Boundary terms in a cluster bound for the Hubbard model on a chain with triangles and four sites per cell at n = 1

Spin-½ electrons move on an infinite one-dimensional lattice with sites A, B, C and D in each cell. Each cell's bonds, with the far end's cell offset in brackets, are of four types:
  α: A–B, A–C
  β: A–D
  γ: B–D, C–D
  δ: D–D(1)
Coordination numbers are 3 for A, 2 for B and C, and 5 for D.

  H = −Σ_bonds t T_ij + Σ_sites U d_i,

with T_ij = Σ_σ (c†_iσ c_jσ + h.c.), n_i = n_i↑ + n_i↓ and d_i = n_i↑ n_i↓. Here t = 1 and U = 4. There is n = 1 electron per site, and e is the ground-state energy per site.

Take the cluster A0 B0 C0 D0 A1 D1, with sites numbered 1 to 6 in that order. Sites are named by position, so B1 is site B of cell 1. Which equalities between the means of equivalent operators raise its lower bound on e most, once the weights of H's own terms are optimized?

Bounds are rounded outwards (lower ones down, upper ones up). Gaps and percentages come from the printed numbers.

Averaging a ground state over the lattice's symmetries keeps its energy and gives equivalent terms equal means. The equivalent sites are B ~ C. So if a cluster operator h has the same total coefficient, for each type of term, as one cell of H − μ Σ n_i, then 4e − 4μ = ⟨h⟩, which is at least the lowest level λ of h over all sectors of particle number and Sᶻ. Each bound has its own best μ, and a cluster's means refer to a mixture of the lowest states of h with the right density. The cluster has the bonds α 12 13, β 14 56, γ 24 34, δ 46. Equal weights give
  h = −(T_12 + T_13 + T_24 + T_34 + T_46) − 0.5(T_14 + T_56) + 2(d_1 + d_4 + d_5 + d_6) + 4(d_2 + d_3) − μ[0.5(n_1 + n_4 + n_5 + n_6) + (n_2 + n_3)],
and e ≥ −0.8867 at μ ≈ 2.84. The largest sector has 400 states. Some of the means that should agree are (uncertified)
  d_1 0.097, d_5 0.054;
  d_4 0.154, d_6 0.191;
  T_14 0.176, T_56 0.779;
  n_1 0.932, n_5 1.017;
  n_4 0.977, n_6 1.073.
The optimized weights, at μ = 2.88, round to
  h = −2(T_12 + T_13)/2 − 0.92 T_14 − 0.08 T_56 − 2(T_24 + T_34)/2 − T_46 + 4.01 d_1 − 0.01 d_5 + 8(d_2 + d_3)/2 + 3.63 d_4 + 0.37 d_6 − 2.89 n_1 + 0.01 n_5 − 5.76(n_2 + n_3)/2 − 2.55 n_4 − 0.33 n_6.
With 0, 1, 2, … electrons the lowest levels are about 0.00, −5.36, −10.05, −12.40, −13.89, −14.695, −14.698, −14.687, −14.677, −13.86, −12.18, −9.83, −7.04. The proved minimum gives e ≥ [−14.6977 + 2.88 × 4]/4 ≥ −0.7945. A separate certificate, not shown, has less rounded coefficients, and its own minimum over all particle numbers gives −0.7933.

Upper bounds come from trial states. Uncorrelated sites, filled at random so as to minimize just the on-site terms, have energy 0. A Hartree–Fock state in a doubled cell (local spins up to 0.41, hardly any net spin) gives e ≤ −0.5580. Matrix-product states of bond dimension 16, 40 and 100 give e ≤ −0.6249, −0.6302 and −0.6320. A gap is the distance from a lower bound to −0.6320, relative to the energy 0.6320 gained over the uncorrelated sites.

If operators F and G are equivalent in the lattice, a multiple of F − G may be added to h, and the best one forces ⟨F⟩ = ⟨G⟩. Below, operators are averaged over the permutations generated by (2 3). We write S_i for the spin at i, X_ij = Σ_σ (c†_iσ c_jσ + h.c.) n_i,−σ, Y_ij = Σ_σ (c†_iσ c_jσ + h.c.)(n_i,−σ − n_j,−σ)², S_ij = ½ c†_i σ c_j + h.c. (σ being the Pauli matrices) and R_kij = c†_k↑ c†_k↓ (c_i↓ c_j↑ + c_j↓ c_i↑) + h.c. For the five types of operator whose means disagree most, among simple ones on up to three orbitals, imposing just the most violated relation gives
  n_6 T_45 − n_4 T_16, with mean 0.514: e ≥ −0.7821;
  T_45 − T_16, with mean 0.492: e ≥ −0.7821;
  n_1 T_45 − n_5 T_16, with mean 0.469: e ≥ −0.7821;
  X_45 − X_61, with mean 0.340: e ≥ −0.7794;
  Y_45 − Y_16, with mean 0.282: e ≥ −0.7841.
Each step below makes such trials and keeps the best, reoptimizing all coefficients. An arrow is a translation, and ~ another symmetry.
step | F | G | their sites | ⟨F⟩, ⟨G⟩ before | both after | lower bound | its rise as a share of the starting gap
1 | X_45 | X_61 | D0 A1 ~ D1 A0 | 0.0004, −0.340 | −0.192 | −0.7794 | 8.6%
2 | X_14 | X_56 | A0 D0 → A1 D1 | 0.196, −0.007 | 0.173 | −0.7741 | 3.3%
3 | T_45 | T_16 | D0 A1 ~ A0 D1 | −0.284, −0.360 | −0.312 | −0.7726 | 0.9%
4 | S_4·S_15 | S_6·S_15 | D0 A0 A1 ~ D1 A0 A1 | 0.029, 0.006 | 0.019 | −0.7724 | 0.1%
5 | Y_16 | Y_45 | A0 D1 ~ D0 A1 | −0.163, −0.186 | −0.174 | −0.7721 | 0.2%
6 | X_15 | X_51 | A0 A1 ~ A1 A0 | 0.054, 0.013 | 0.037 | −0.7719 | 0.1%
7 | S_1·S_4 | S_5·S_6 | A0 D0 → A1 D1 | 0.012, −0.024 | 0.010 | −0.7714 | 0.3%
8 | S_1·S_6 | S_4·S_5 | A0 D1 ~ D0 A1 | −0.032, −0.044 | −0.045 | −0.7711 | 0.2%
9 | S_5·S_14 | S_1·S_56 | A1 A0 D0 ~ A0 A1 D1 | 0.030, 0.009 | 0.022 | −0.7709 | 0.1%
10 | R_456 | R_614 | D0 A1 D1 ~ D1 A0 D0 | −0.102, −0.109 | −0.106 | −0.7708 | 0.1%
11 | X_41 | X_65 | D0 A0 → D1 A1 | 0.225, 0.217 | 0.224 | −0.7707 | 0.1%
12 | n_6 T_14 | n_4 T_56 | D1 A0 D0 ~ D0 A1 D1 | 0.450, 0.441 | 0.448 | −0.7705 | 0.1%

Optimizing the weights of H's terms imposes 5 relations and gives −0.7933. Whole families, with P_ij = c†_i↑ c†_i↓ c_j↓ c_j↑ + h.c., add to that:
family | more relations | lower bound | share of that gap closed
+ X_ij | 6 | −0.7737 | 12%
+ d_k T_ij | 6 | −0.7801 | 8.2%
+ n_k T_ij | 6 | −0.7803 | 8.1%
+ R_kij | 6 | −0.7809 | 7.7%
+ S_k·S_ij | 6 | −0.7809 | 7.7%
+ T_ij | 1 | −0.7821 | 6.9%
+ Y_ij | 2 | −0.7825 | 6.7%
+ n_k S_i·S_j | 6 | −0.7832 | 6.3%
+ S_i·S_j | 2 | −0.7848 | 5.3%
+ d_k S_i·S_j | 6 | −0.7850 | 5.1%
+ n_i d_j | 6 | −0.7904 | 1.8%
+ n_i n_j | 2 | −0.7907 | 1.6%
+ n_k n_i n_j | 2 | −0.7909 | 1.5%
+ P_ij | 2 | −0.7926 | 0.4%
+ d_i d_j | 2 | −0.7929 | 0.2%
+ the families on up to two orbitals together | 23 | −0.7706 | 14%
+ the families on up to three orbitals together | 61 | −0.7691 | 15%
The first eight families' largest mismatches at the optimized weights are X_45 0.0004 against X_61 −0.340; d_6 T_14 0.184 against d_4 T_56 0.059; n_6 T_45 −0.152 against n_4 T_16 −0.666; R_456 −0.010 against R_614 −0.179; S_6·S_14 0.219 against S_4·S_56 0.020; T_45 −0.028 against T_16 −0.520; Y_45 −0.015 against Y_16 −0.297; n_6 S_4·S_5 0.056 against n_4 S_1·S_6 −0.115.
The last row took 4 s from a warm start, and the twelve chosen relations reach 94% of its gain over their starting point.

The gap 0.1371 of the best bound splits among the terms of H by the difference of their uncertified means:
term | coefficient per site | mean in the bound | in the best trial state | part of the gap
d_i on A | 1 | 0.0933 | 0.0949 | 0.0016
d_i on B and C | 2 | 0.0605 | 0.0591 | −0.0028
d_i on D | 1 | 0.1990 | 0.1699 | −0.0291
T_ij on α bonds | −0.5 | 0.9654 | 0.9013 | 0.0321
T_ij on β bonds | −0.25 | 0.3262 | 0.2310 | 0.0238
T_ij on γ bonds | −0.5 | 0.4264 | 0.6033 | −0.0885
T_ij on δ bonds | −0.25 | 1.6192 | 0.8201 | 0.1998
These approximate parts add up to 0.1369.

Result: −0.7691 ≤ e ≤ −0.6320, a gap of 22%. The lower bound comes from adding the families on up to three orbitals together, by a separate certificate that is not shown. The best mean-field energy found, −0.5580, is too high by 0.0740 to 0.2111.